Temple's bound for H₅⁴⁺ as a piece of the face-centred cubic lattice

Nuclei 1–5, each of charge 1, are fixed at (0,0,1), (1,0,0), (2,0,1), (2,2,1) and (3,1,1), in units of 2/√2. An electron in ℝ³, at distances r₁, …, r₅ from them, has H = −½Δ − 1/r₁ − … − 1/r₅ in atomic units. We enclose its ground energy E from a trial function's mean ⟨H⟩ and variance σ².

Bounds are rounded outwards (lower ones down, upper ones up), and gaps come from the printed numbers. Each basis's ⟨H⟩ and Eckart's numerator are rounded up, and ρ and Eckart's denominator down.

The point group is C₁, and no two sites are equivalent. The distances, which the sums use unrounded, are
site | to 1 | to 2 | to 3 | to 4 | to 5 | others' charge/distance, summed | ⟨H⟩ in its 1s orbital
1 | 0 | 2 | 2.83 | 4 | 4.47 | 1.33 | −1.79
2 | 2 | 0 | 2 | 3.46 | 3.46 | 1.58 | −2.02
3 | 2.83 | 2 | 0 | 2.83 | 2 | 1.71 | −2.14
4 | 4 | 3.46 | 2.83 | 0 | 2 | 1.39 | −1.86
5 | 4.47 | 3.46 | 2 | 2 | 0 | 1.51 | −1.96

If ρ is at most the next level, then ⟨(H−E)(H−ρ)⟩ ≥ 0, so E ≥ ⟨H⟩ − σ²/(ρ − ⟨H⟩) once ⟨H⟩ < ρ. Birman–Schwinger with N Sturmian shells on each of the 5 sites and a bounded tail certifies these floors under the first three levels:
N | lowest | second | third | time
2 | −2.93 | −2.84 | −2.73 | 30 ms
4 | −2.40 | −2.13 | −1.89 | 70 ms
6 | −2.36 | −2.05 | −1.80 | 0.3 s
8 | −2.35 | −2.03 | −1.78 | 2.1 s
9 | −2.348 | −2.025 | −1.773 | 5.3 s
So take ρ = −2.03.

As a first trial function u, add up
3e^(−1.2r₁²);
e^(−0.15r₂²) + 7e^(−1.2r₂²);
3e^(−0.15r₃²) + 10e^(−1.2r₃²);
e^(−0.15r₄²) + 3e^(−1.2r₄²);
6e^(−1.2r₅²).
With T = −½Δ and V = T − H, normalized u has ⟨T⟩ = 0.491, ⟨V⟩ = 2.711, ‖Tu‖² = 0.994, 2⟨Tu,Vu⟩ = 4.026 and ⟨V²⟩ = 8.537. So ⟨H⟩ is in [−2.221, −2.220] and σ² = ‖Hu‖² − ⟨H⟩² ≈ 0.994 − 4.026 + 8.537 − 4.930, from unrounded integrals, is at most 0.576, which gives E ≥ −2.221 − 0.576/0.19 ≥ −5.26.

Now give each site Gaussians with exponents 0.03×2.5ʲ, j = 0–31 for s, 1–10 for p, 1–6 for d and 2–4 for f; the interval integrals take 19 s. Temple uses the Ritz vector, and Lehmann's bound is Temple's maximized over the basis, which grows in j or in angular momentum, whichever gives the smaller σ². The split is the percentage of σ² within 0.1 of a site, from 0.1 to 1, and beyond 1 (uncertified).
basis | size | ⟨H⟩ | σ² ≤ | split | Temple | Lehmann | its gap/(−E)
s, j≤3 | 20 | −2.256 | 0.482 | 33/51/16 | −4.39 | −4.27 | 86%
s, j≤6 | 35 | −2.302 | 0.302 | 69/19/12 | −3.42 | −3.30 | 43%
s, j≤10 | 55 | −2.303 | 0.110 | 43/23/34 | −2.71 | −2.68 | 16%
sp, j≤10 | 205 | −2.341 | 0.0477 | 91/3/6 | −2.50 | −2.49 | 6.4%
sp, j≤15 | 230 | −2.3419 | 0.00864 | 53/15/32 | −2.370 | −2.369 | 1.2%
sp, j≤20 | 255 | −2.3419 | 0.00463 | 12/29/59 | −2.357 | −2.356 | 0.60%
spd, j≤20 | 405 | −2.34298 | 0.000686 | 67/12/21 | −2.3452 | −2.3451 | 0.090%
spd, j≤25 | 430 | −2.342985 | 0.000277 | 19/30/51 | −2.34388 | −2.34375 | 0.033%
spdf, j≤25 | 535 | −2.343012 | 7.90×10⁻⁵ | 63/16/21 | −2.34327 | −2.34324 | 0.0097%
spdf, j≤31 | 565 | −2.3430122 | 3.52×10⁻⁵ | 16/37/47 | −2.343125 | −2.343098 | 0.0037%
In the last row Temple's bound is 3.52×10⁻⁵/0.313 ≈ 0.00011 under ⟨H⟩, and beats the Sturmian floor −2.348.

Raising the top exponent from 286 to 27940 divides σ² by 5.5 and lifts Temple's bound by 0.13, while the unrounded ⟨H⟩ moves by 6×10⁻⁶. A missing cusp costs variance in proportion to (charge × ψ)² at the site. The best ψ has |ψ| = 0.14 at {1}, |ψ| = 0.31 at {2}, |ψ| = 0.46 at {3}, |ψ| = 0.17 at {4} and |ψ| = 0.26 at {5}, which, counting every site, predicts shares of 4%, 23%, 50%, 7% and 16% (rounded to total 100%); within 0.1 of the sites, the row sp, j≤10 has 4%, 23%, 50%, 7% and 16%.

Leaving out some of the 565 functions moves the two unrounded bounds as follows:
left out | ⟨H⟩ rises by | Lehmann falls by
j>10 | 5.7×10⁻⁶ | 0.13
exponents up to 0.075 | 5.5×10⁻⁷ | 6.4×10⁻⁶
p | 0.0017 | 0.027
d | 0.00057 | 0.0069
f | 2.6×10⁻⁵ | 0.00051
those on {1} | 0.0021 | 0.0033
those on {2} | 0.0091 | 0.010
those on {3} | 0.021 | 0.28
those on {4} | 0.0032 | 0.0048
those on {5} | 0.0067 | 0.0070

The second level's floor from N = 2, −2.84, is under E itself and can't serve as ρ. With ρ = −2.13 from N = 4, Temple's last gap would be 0.00017 in place of 0.00011. Lehmann's method with two levels under ρ = −1.78 gives E ≥ −2.343060. Its floor for the second level, with the second Ritz value, puts that level in [−2.01710, −2.01699], which is [0.32591, 0.32607] above E. By Eckart's inequality, at most (⟨H⟩ − E)/(ρ − E) ≤ 4.8×10⁻⁵/0.313 ≤ 0.00016 of the last Ritz vector's squared norm lies outside the true state. Altogether −2.34306 ≤ E ≤ −2.3430122.